The vertical singlet–triplet gap of 3-methylthiophene, by partitioning

3-Methylthiophene, C₅H₆S, has the SMILES Cc1ccsc1, whose order numbers its heavy atoms. Its heavy atoms are held planar, with these (x, y, z) in Å and their images under x → −x: C1 (0, −0.24, −1.73), C2 (0, −0.17, −0.22), C3 (0, 1.05, 0.53), C4 (0, 0.84, 1.88), S5 (0, −0.81, 2.25), C6 (0, −1.25, 0.61), H on C1 (0, −1.27, −2.08), H on C1 (−0.88, 0.26, −2.15). The other hydrogens lie on the outer bisectors, with C–H = 1.09 Å. π means odd in x. Ĥ is the Coulomb Hamiltonian of 8 π electrons (44 more are frozen) in 7 orbitals: π₁² π₂² π₃² π₄² of Hartree–Fock (RHF) in cc-pVDZ, and the 3 virtual π combinations closest to the STO-3G space. Its rounded integrals define a finite-basis problem, not the continuum one. Energies are in mEh, with totals counted from E(RHF) = −590.360 Eh. The Fock levels are π₁ −577 (42% on C1), π₂ −509 (31% on S5), π₃ −333 (47% on S5), π₄ −320 (37% on C6), π₅ 235, π₆ 354 (34% each on C2 and C3) and π₇ 655 (47% each on C1 and H). Percentages are uncertified weights of orbitals on atoms (all H together) and, below, of vectors in excitations i → a of the RHF determinant (only the largest are listed). The active orbitals are then relaxed to minimize the mean energy of the two states below (CASSCF), and keep their names.

Bound G = E(triplet) − E(singlet) between the lowest states of each spin in these orbitals (labels in Cs), from growing sets of perturbatively selected configurations. Bounds are rounded outwards. Widths are taken from the printed bounds; other table entries, intermediate steps and diagnostics use unrounded values.

As an exception, the bounds on G come from the printed bounds on the two energies. The Ritz bound U is rounded up.

Each set starts from the heaviest configuration in its spin's lowest state, as found by an untimed diagonalization. The kept configurations give a Ritz bound U, with residual r. Replacing Ĥ's block among the others by anything smaller gives a lower bound, as a small Schur complement. Two choices are a flat floor q, and a scaled diagonal U + κ(D − U), with D each configuration's mean energy. The best q and κ are found from that whole block, and proved by Cholesky factorizations. For small r, the scaled bound is usually about U − e₂/κ, where e₂ = Σr²/(D − U) is the second-order correction.

The singlet (490 ¹A′ states) starts from RHF's occupations. Its largest second-order terms are 10.9 (π₄² → π₅²), 7.78 (π₃ π₄ → π₅ π₆) and 5.19 (π₃² → π₅²). With a residual norm of 217.30 and q = 183, the flat bound is 92.74 − √(90.26² + 217.30²) ≈ −142.6.
kept | ms | U | ‖r‖ | q | flat bound | e₂ | κ | scaled bound | state that limits κ
1 | 54 | 2.5 | 217 | 183 | −142.6 | 53.4 | 0.35 | −106.4 | 22% π₃ → π₅
5 | 52 | −19.7 | 187 | 214 | −124.7 | 30.0 | 0.45 | −79.8 | 27% π₃ → π₅
15 | 52 | −40.4 | 135 | 233 | −100.2 | 13.4 | 0.55 | −64.7 | 42% π₃ → π₅
44 | 53 | −51.3 | 78.8 | 244 | −74.8 | 3.54 | 0.59 | −57.7 | 48% π₃ → π₅
104 | 61 | −54.8 | 37.8 | 390 | −58.6 | 0.705 | 0.66 | −56.1 | 7.4% π₁ π₄² → π₅ π₆ π₇
221 | 110 | −55.57 | 16.5 | 407 | −56.26 | 0.120 | 0.72 | −55.76 | 11% π₂ π₃ π₄ → π₆² π₇
With 104 kept, the scaled bound is 0.39 under the uncertified −55.708, and the flat one 2.9. Plain U − e₂ is no bound: with 1 kept it gives −50.9, above that −55.708.

The triplet (588 ³A′ states) starts from π₄ → π₅. Left outside is a state that is 65% π₃ → π₅, too low for a useful κ. With a residual norm of 197.74 and q = 132, the flat bound is 145.58 − √(13.58² + 197.74²) ≈ −52.7.
kept | ms | U | ‖r‖ | q | flat bound | e₂ | κ | scaled bound | state that limits κ
1 | 44 | 159.2 | 198 | 132 | −52.7 | – | – | – | 65% π₃ → π₅
5 | 88 | 134.4 | 188 | 205 | −22.5 | 38.2 | 0.26 | 35.3 | 54% π₄ → π₆
16 | 82 | 112.6 | 149 | 251 | 10.0 | 19.3 | 0.48 | 73.2 | 65% π₄ → π₆
50 | 85 | 98.4 | 105 | 264 | 37.4 | 7.77 | 0.57 | 84.5 | 68% π₄ → π₆
122 | 100 | 92.3 | 66.9 | 727 | 84.5 | 2.60 | 0.62 | 87.8 | 19% π₁ π₄ → π₅ π₇
265 | 170 | 89.62 | 28.2 | 892 | 88.53 | 0.380 | 0.70 | 89.04 | 22% π₁ π₃ → π₆ π₇
With 122 kept, the scaled bound is 1.4 under the uncertified 89.199, and the flat one 4.7. Plain U − e₂ is no bound: with 5 kept it gives 96.2, above that 89.199. Ignoring the signs outside the kept 122, as Gershgorin's discs do, would cut κ from 0.62 to −0.11.

Row by row, with the better lower bound, G lies in [−55.2, 265.6], [55.0, 214.2], [113.6, 177.3], [135.8, 156.1], [142.6, 148.4] and [144.61, 145.38]. The last is [3.935, 3.956] eV, with a width of 0.53% of the uncertified |G| = 144.9 mEh. In this space the singlet is lower, as row 2 is the first to show.

Varying C1–C2 (moving its two sides rigidly), with new orbitals and about 45% kept:
C1–C2 | singlet | energy | triplet | energy | G
1.30 Å | ¹A′, 92% RHF's occupations | [−19.00, −18.73] | ³A′, 59% π₄ → π₅ | [126.13, 126.95] | [144.86, 145.95]
1.51 Å | ¹A′, 92% RHF's occupations | [−55.76, −55.57] | ³A′, 78% π₄ → π₅ | [89.04, 89.62] | [144.61, 145.38]
1.70 Å | ¹A′, 92% RHF's occupations | [−38.376, −38.297] | ³A′, 84% π₄ → π₅ | [106.23, 106.49] | [144.527, 144.866]
1.80 Å | ¹A′, 92% RHF's occupations | [−21.624, −21.567] | ³A′, 85% π₄ → π₅ | [122.91, 123.07] | [144.477, 144.694]